Frustrating spins 1 on a 7-site fragment of the face-centred cubic lattice

All 7 sites have spin s = 1. H = Σ J Sᵢ·Sⱼ over 12 bonds:
J = 1 on 1–4, 2–3, 2–4, 2–5, 2–6, 3–7, 4–7, 5–7, 6–7
J = x on 2–7, 3–5, 4–6
As x rises from 0, bound the first point x* at which the ground state's total spin changes.

Bounds are rounded outwards (lower ones down, upper ones up), and the intercepts and slopes of the states' lines are rounded up. Percentages come from the printed bounds.

Write H = A + xB. For x ≤ 0, Lieb–Mattis applies to the sublattices {1,2,7} and {3,4,5,6}, of spins 3×1 = 3 and 4×1 = 4, so S = 1. Let E be the lowest energy with S = 1, and F that of the other 7 sectors. Certified diagonalization (<0.1 s) gives, at x = 0:
S | multiplets | energy ≥ | slope ⟨B⟩ ≤
0 | 36 | −9.486 | 0.943
1 | 91 | −11.452 | 2.920
2 | 105 | −10.773 | 2.874
3 | 84 | −9.352 | 2.967
4 | 49 | −6.331 | 2.972
The 3 sectors left out have energy ≥ −2.247.

Split B into solvable pieces:
  S₂·S₇ ≥ −1×(1 + 1) = −2
  S₃·S₅ ≥ −1×(1 + 1) = −2
  S₄·S₆ ≥ −1×(1 + 1) = −2
So B ≥ −2 − 2 − 2 = −6. By Weyl, F ≥ −10.773 − 6x while E's state at x = 0 gives E ≤ −11.451 + 2.92x, so x* ≥ 0.678/8.92 ≥ 0.0760.

E and F are concave, so they lie above their chords and below their states' lines ⟨A⟩ + x⟨B⟩. The spin holds while one of E's lines is under F's chords, and has changed once one of F's lines is under E's chords.
x = 2: E ≥ −12.646 with line −1.142 − 5.751x, and F ≥ −11.001 (S = 0) with line −0.999 − 4.999x.
  −11.451 + 2.92x minus F's chord is −0.678 at 0 and 5.39 at 2, so x* ≥ 2×0.678/6.068 ≥ 0.22.
x = 1: E ≥ −8.674 with line −11.094 + 2.422x, and F ≥ −8.602 (S = 0) with line −9.365 + 0.765x.
  [0, 1] is safe: at worst, at 1, −8.672 < −8.602.
  −11.094 + 2.422x minus F's chord is −0.07 at 1 and 4.751 at 2, so x* ≥ 1 + 1×0.07/4.821 ≥ 1.01.
x = 1.5: E ≥ −9.793 with line −1.309 − 5.655x, and F ≥ −8.823 (S = 0) with line −2.608 − 4.142x.
  −11.094 + 2.422x minus F's chord is −0.07 at 1 and 1.362 at 1.5, so x* ≥ 1 + 0.5×0.07/1.432 ≥ 1.02.
x = 1.2: E ≥ −8.255 with line −8.183 − 0.059x, and F ≥ −8.461 (S = 0) with line −9.222 + 0.636x.
  −11.094 + 2.422x minus F's chord is −0.07 at 1 and 0.2734 at 1.2, so x* ≥ 1 + 0.2×0.07/0.3434 ≥ 1.040.
  −9.365 + 0.765x minus E's chord is 0.074 at 1 and −0.192 at 1.2, so x* ≤ 1 + 0.2×0.074/0.266 ≤ 1.056.
x = 1.05: E ≥ −8.5542 with line −11.0039 + 2.3332x, and F ≥ −8.5642 (S = 0) with line −9.3397 + 0.7387x.
  −11.0039 + 2.3332x minus F's chord is −0.0687 at 1 and 0.01016 at 1.05, so x* ≥ 1 + 0.05×0.0687/0.07886 ≥ 1.0435.
  −9.3397 + 0.7387x minus E's chord is 0.073 at 1 and −0.009865 at 1.05, so x* ≤ 1 + 0.05×0.073/0.082865 ≤ 1.0441.

So 1.0435 ≤ x* ≤ 1.0441. The width is 0.057% of the lower end, and Weyl's bound reached 7.3% of that end. To first order in x, S = 0 would cross at (−9.486 + 11.452)/(2.92 − 0.943) ≈ 0.994. Classical spins start to cant near 1.00. Further diagonalization finds a ground state with S = 0 at x = 1.05; S = 1 at x = 1.5, 2, 3, 5 and 10.